How densely can fermions fill a Landau level with some angular momenta forbidden?

Two species of fermions, in equal numbers, occupy one Landau level of the infinite plane, with magnetic length 1, and m is a pair's relative angular momentum. We bound the greatest filling ν, in particles per flux quantum, at which (a) no like pair has m = 1, and no unlike pair m = 1 or 3; (b) no like pair has m = 1 or 3, and no unlike pair m = 1, 2 or 3; (c) no like pair has m = 1, 3 or 5, and no unlike pair m = 3.

Ceilings on ν are rounded up, and ratios come from the printed numbers.

A particle has on average aₘ ≥ 0 partners of relative angular momentum m in its own species, and bₘ ≥ 0 in the other. The guiding centres Rⱼ have three nonnegative structure factors s = ⟨|Σⱼσⱼ exp(ik·Rⱼ)|²⟩/N, averaged over angles. In s₊, σ = 1 and the mean density's peak is removed; in s₋, σ = ±1 by species; and in sₓ, σ flips the species. With [f] = ∫s f exp(−x/2) dx, x = k² and Laguerre's Lₘ(x),

aₘ = ν − 2(−1)ᵐ + ([Lₘ]₊ + [Lₘ]₋)/2, bₘ = ν + ([Lₘ]₊ − [Lₘ]₋)/2, [Lₘ]ₓ = (−1)ᵐ(2 − bₘ).

The last relation holds because swapping a pair's labels is, by the statistics, swapping its positions. Likewise aₘ = 0 for even m. A nonnegative function has a nonnegative moment, and adding amplitudes until only ν is left caps ν. Interval arithmetic proves each inequality for all x ≥ 0.

(a) a₁ = b₁ = b₃ = 0. Laughlin's Π(zᵢ − zⱼ)³, with the species apart, reaches ν = 1/3.
W₊ = 0.503L₀ + 0.2645L₁ + 0.1425L₂ + 0.0605L₃ + 0.0285L₄ − 0.0005L₅ = 0.9985 − 0.8425x + 0.49x²/2 − 0.1695x³/6 + 0.026x⁴/24 + 0.0005x⁵/120 ≥ 0
W₋ = 0.092L₀ − 0.0215L₁ − 0.0005L₂ − 0.0605L₃ − 0.0075L₄ − 0.0005L₅ = 0.0015 + 0.2365x − 0.232x²/2 + 0.0955x³/6 − 0.01x⁴/24 + 0.0005x⁵/120 ≥ 0
Y = 0.411L₀ + 0.225L₁ + 0.143L₂ + 0.069L₃ + 0.036L₄ = 0.884 − 0.862x + 0.566x²/2 − 0.213x³/6 + 0.036x⁴/24 ≥ 0

x | 0.5 | 1 | 2.6 | 3.2 | 4.3 | 8.9 | 9.2 | 15
W₊ | 0.635 | 0.374 | 0.018 | 0.001 | 0.036 | 0.021 | 0.022 | 6.150
W₋ | 0.093 | 0.138 | 0.093 | 0.050 | 0.003 | 1.757 | 2.043 | 13.24
Y | 0.519 | 0.271 | 0.0005 | 0.018 | 0.100 | 0.014 | 0.009 | 7.754

So 0 ≤ [W₊]₊ + [W₋]₋ + [Y]ₓ + 0.001a₅ = 1.624 − 1.997ν, and ν ≤ 0.8133.

(b) a₁ = a₃ = b₁ = b₂ = b₃ = 0. Halperin's state, with powers 5 (like) and 4 (unlike), reaches ν = 2/9.
W₊ = 0.4545L₀ + 0.24L₁ + 0.1765L₂ + 0.09L₃ + 0.04L₄ − 0.001L₅ = 1 − 1.018x + 0.6765x²/2 − 0.24x³/6 + 0.035x⁴/24 + 0.001x⁵/120 ≥ 0
W₋ = 0.2035L₀ + 0.11L₁ + 0.0665L₂ + 0.029L₃ + 0.018L₄ − 0.001L₅ = 0.426 − 0.397x + 0.2515x²/2 − 0.091x³/6 + 0.013x⁴/24 + 0.001x⁵/120 ≥ 0
Y = 0.251L₀ + 0.136L₁ + 0.083L₂ + 0.036L₃ + 0.022L₄ − 0.001L₅ = 0.527 − 0.493x + 0.313x²/2 − 0.114x³/6 + 0.017x⁴/24 + 0.001x⁵/120 ≥ 0

x | 0.5 | 1 | 2.4 | 2.8 | 4 | 8.7 | 10.1 | 15
W₊ | 0.571 | 0.282 | 0.001 | 0.014 | 0.162 | 0.176 | 0.062 | 6.993
W₋ | 0.257 | 0.140 | 0.006 | 0.002 | 0.027 | 0.021 | 0.130 | 5.327
Y | 0.317 | 0.172 | 0.007 | 0.001 | 0.033 | 0.045 | 0.183 | 6.407

So 0 ≤ [W₊]₊ + [W₋]₋ + [Y]ₓ + 0.002a₅ + 0.001b₅ = 1.354 − 2ν, and ν ≤ 0.6770.

(c) a₁ = a₃ = a₅ = b₃ = 0. Halperin's state, with powers 7 (like) and 4 (unlike), reaches ν = 2/11.
W₊ = 0.363L₀ + 0.226L₁ + 0.168L₂ + 0.1095L₃ + 0.0745L₄ + 0.039L₅ + 0.0195L₆ = 0.9995 − 1.5005x + 1.626x²/2 − (19/16)x³/6 + 0.562x⁴/24 − 0.156x⁵/120 + 0.0195x⁶/720 ≥ 0
W₋ = W₊ ≥ 0

x | 0.5 | 1 | 1.9 | 2 | 4 | 6.6 | 6.8 | 10
W₊ | 0.429 | 0.136 | 0.0002 | 0.002 | 0.113 | 0.001 | 0.002 | 0.628

So 0 ≤ [W₊]₊ + [W₋]₋ = 1.002 − 1.999ν, and ν ≤ 0.5013.

Optimized ceilings on ν follow, first from the pair constraints up to a given m, and last with one group of them left out.

Constraints | (a) | (b) | (c) | Time
m ≤ 3 | 1.0001 | 0.9622 | – | 0.05 s
m ≤ 5 | 0.8095 | 0.6603 | 0.6667 | 0.08 s
m ≤ 7 | 0.7968 | 0.6432 | 0.5001 | 0.1 s
m ≤ 11 | 0.7685 | 0.6241 | 0.4877 | 0.1 s
m ≤ 15 | 0.7611 | 0.6207 | 0.4782 | 0.2 s
m ≤ 19 | 0.7608 | 0.6207 | 0.4753 | 0.4 s
m ≤ 18 without aₘ ≥ 0 | 0.7616 | 0.6220 | 0.4855 | –
m ≤ 19 without bₘ ≥ 0 | 0.7877 | 0.6318 | 0.4753 | –
m ≤ 19 without sₓ ≥ 0 | 0.8931 | 0.6334 | 0.4753 | –

So the greatest filling lies (a) between 1/3 and 0.7608, a ratio of 2.28; (b) between 2/9 and 0.6207, a ratio of 2.79; (c) between 2/11 and 0.4753, a ratio of 2.61. With pair constraints alone, the relaxations' optima begin with these uncertified amplitudes, where 0 means under 0.0005:

m | 0 | 1 | 2 | 3 | 4 | 5 | 6 | 7 | 8 | 9
(a) aₘ | 0 | 0 | 0 | 3.50 | 0 | 2.29 | 0 | 0 | 0 | 0.83
(a) bₘ | 1.07 | 0 | 0.53 | 0 | 0.87 | 2.74 | 0.88 | 0.52 | 0 | 0
(b) aₘ | 0 | 0 | 0 | 0 | 0 | 4.60 | 0 | 1.50 | 0 | 0
(b) bₘ | 1.28 | 0 | 0 | 0 | 0.44 | 2.30 | 1.63 | 0.75 | 0 | 0
(c) aₘ | 0 | 0 | 0 | 0 | 0 | 0 | 0 | 5.51 | 0 | 0.51
(c) bₘ | 0.42 | 0.94 | 0 | 0 | 0.36 | 1.55 | 0.76 | 0.12 | 0.0008 | 0.39